Deep tunnelling of CD₃ in ethanethiol

The CD₃ group of ethanethiol (SMILES CCS), with the dihedral C–C–S–H near 65°, turns about its C–C bond. In cm⁻¹, on 2π-periodic functions,

H = −3.31 d²/dφ² + V, V = 1242(1 − cos 3φ)/2 + 4(1 − cos 6φ)/2.

V was fitted to MP2/def2-TZVPP energies along a relaxed scan, and F = 3.31 comes from the reduced moment of inertia; the rounded numbers define H.

The ground state, of energy E₀, has period 2π/3. The lowest level whose state gains a phase exp(2πi/3) over that angle lies higher by δ. Bound δ without subtracting two energies. All claims are about this model, not about experiment.

Bounds on E₀, δ and the integrals M and R are rounded outwards (lower ones down, upper ones up), but the tabulated q± and ψ± to the nearest. Ratios, percentages and bounds on δ come from the printed numbers.

Put θ = 3φ, let ψ be the ground state, and write M = ∫ψ² dθ and R = ∫ψ⁻² dθ over one period. Write the other state as fψ, with f(θ + 2π) = exp(2πi/3)f(θ). Then δ = min 29.79∫ψ²|f′|²/∫ψ²|f|². Over any period f changes by √3|f|, so by Cauchy–Schwarz 3|f|² ≤ R∫ψ²|f′|², and δ ≥ 89.37/(MR). Since 4·4 < 1242, V rises all the way from θ = 0 to π, and ψ falls. Now try f = 1 + (exp(2πi/3) − 1)t, with t(θ) = R⁻¹∫₀^θ ψ⁻². It has |f|² = 1 − 3t(1 − t), and ψ²t ≤ θ/R up to π, so ∫ψ²|f|² ≥ M − 3π²/R and δ ≤ 89.37/(MR − 3π²).

A rough E₀ is enough. With c = cos θ, exp(3.1c) has local energy 338.7181 − 528.651c + 282.2819c² ≥ 91.2, which is Barta's lower bound. The state cos^12(θ/2) has ⟨c⟩ = 12/13 and energy 29.79·12²/92 + 1242/26 + 4·25/(13·14) ≈ 46.63 + 47.77 + 0.55. So 91.2 ≤ E₀ ≤ 95.

Start at the barrier top with ψ = 1, ψ′ = 0, and follow ψ″ = qψ, q = (V − E₀)/29.79, into the well. By Sturm's comparison a larger q makes ψ larger. On 6 steps of 30°, use q₊ = (max V − 91.2)/29.79 or q₋ = (min V − 95)/29.79, with values of ψ± at each step's end:

θ | V | q₋ | q₊ | ψ₋ | ψ₊
180° to 150° | 1242.0 to 1159.8 | 35.74 | 38.63 | 11.5 | 13.0
150° to 120° | 1159.8 to 934.5 | 28.18 | 35.87 | 196 | 304
120° to 90° | 934.5 to 625.0 | 17.79 | 28.31 | 2010 | 5230
90° to 60° | 625.0 to 313.5 | 7.335 | 17.92 | 10500 | 54100
60° to 30° | 313.5 to 84.2 | −0.3626 | 7.462 | 25000 | 285000
30° to 0° | 84.2 to 0.0 | −3.189 | −0.2350 | held | 690000

The first entries are cosh(5.979π/6) and cosh(6.215π/6). ψ₋ is held constant from the step on which it would turn down, since the true ψ keeps rising. Integrating exactly, M ≤ 2∫ψ₊² ≤ 2.94×10¹¹ and R ≤ 2∫ψ₋⁻² ≤ 0.335, which already proves δ ≥ 9.07×10⁻¹⁰ cm⁻¹. The table refines the steps, and its starred rows use 94.824 ≤ E₀ ≤ 94.826, from 13 plane waves and a Schur complement.

steps | M | R | δ | upper/lower | time
6 | [1.04×10⁹, 2.94×10¹¹] | [0.321, 0.335] | [9.07×10⁻¹⁰, 2.68×10⁻⁷] | 300 | <1 ms
20 | [9.08×10⁹, 5.13×10¹⁰] | [0.3220, 0.3240] | [5.37×10⁻⁹, 3.06×10⁻⁸] | 5.7 | 2 ms
100 | [1.77×10¹⁰, 2.71×10¹⁰] | [0.32224, 0.32301] | [1.02×10⁻⁸, 1.57×10⁻⁸] | 1.54 | 7 ms
500 | [2.02×10¹⁰, 2.38×10¹⁰] | [0.32232, 0.32291] | [1.16×10⁻⁸, 1.38×10⁻⁸] | 1.19 | 30 ms
2500 | [2.08×10¹⁰, 2.31×10¹⁰] | [0.32234, 0.32289] | [1.19×10⁻⁸, 1.34×10⁻⁸] | 1.13 | 200 ms
2500* | [2.089×10¹⁰, 2.117×10¹⁰] | [0.3228541, 0.3228633] | [1.307×10⁻⁸, 1.326×10⁻⁸] | 1.015 | 200 ms
20000* | [2.1013×10¹⁰, 2.1049×10¹⁰] | [0.3228579, 0.3228594] | [1.3150×10⁻⁸, 1.3174×10⁻⁸] | 1.0018 | 1.4 s

At 2500 steps the rough E₀ accounts for 88% of ln(upper/lower). In the end E₀ is known to 0.002 cm⁻¹ and δ to 2.4×10⁻¹¹, or 0.18% of itself; subtraction would need both levels to 13 digits (uncertified, it gives 1.3162×10⁻⁸). Half a tunnelling period of the CD₃ group in ethanethiol is about 0.0013 s. Mathieu's deep-well formula 178.74·√(2/π)·s^(3/4)·exp(−4√s), with s = 1242/29.79 ≈ 41.6918 and the term 4(1 − cos 6φ)/2 ignored, gives 1.42×10⁻⁸, or 1.08 times the lower bound.

Gaps and ratios use the printed bounds unless stated. Intermediate decimals and uncertified values are each rounded from full precision. The final bounds are the row with 20000 steps, and the worked staircase is the first row.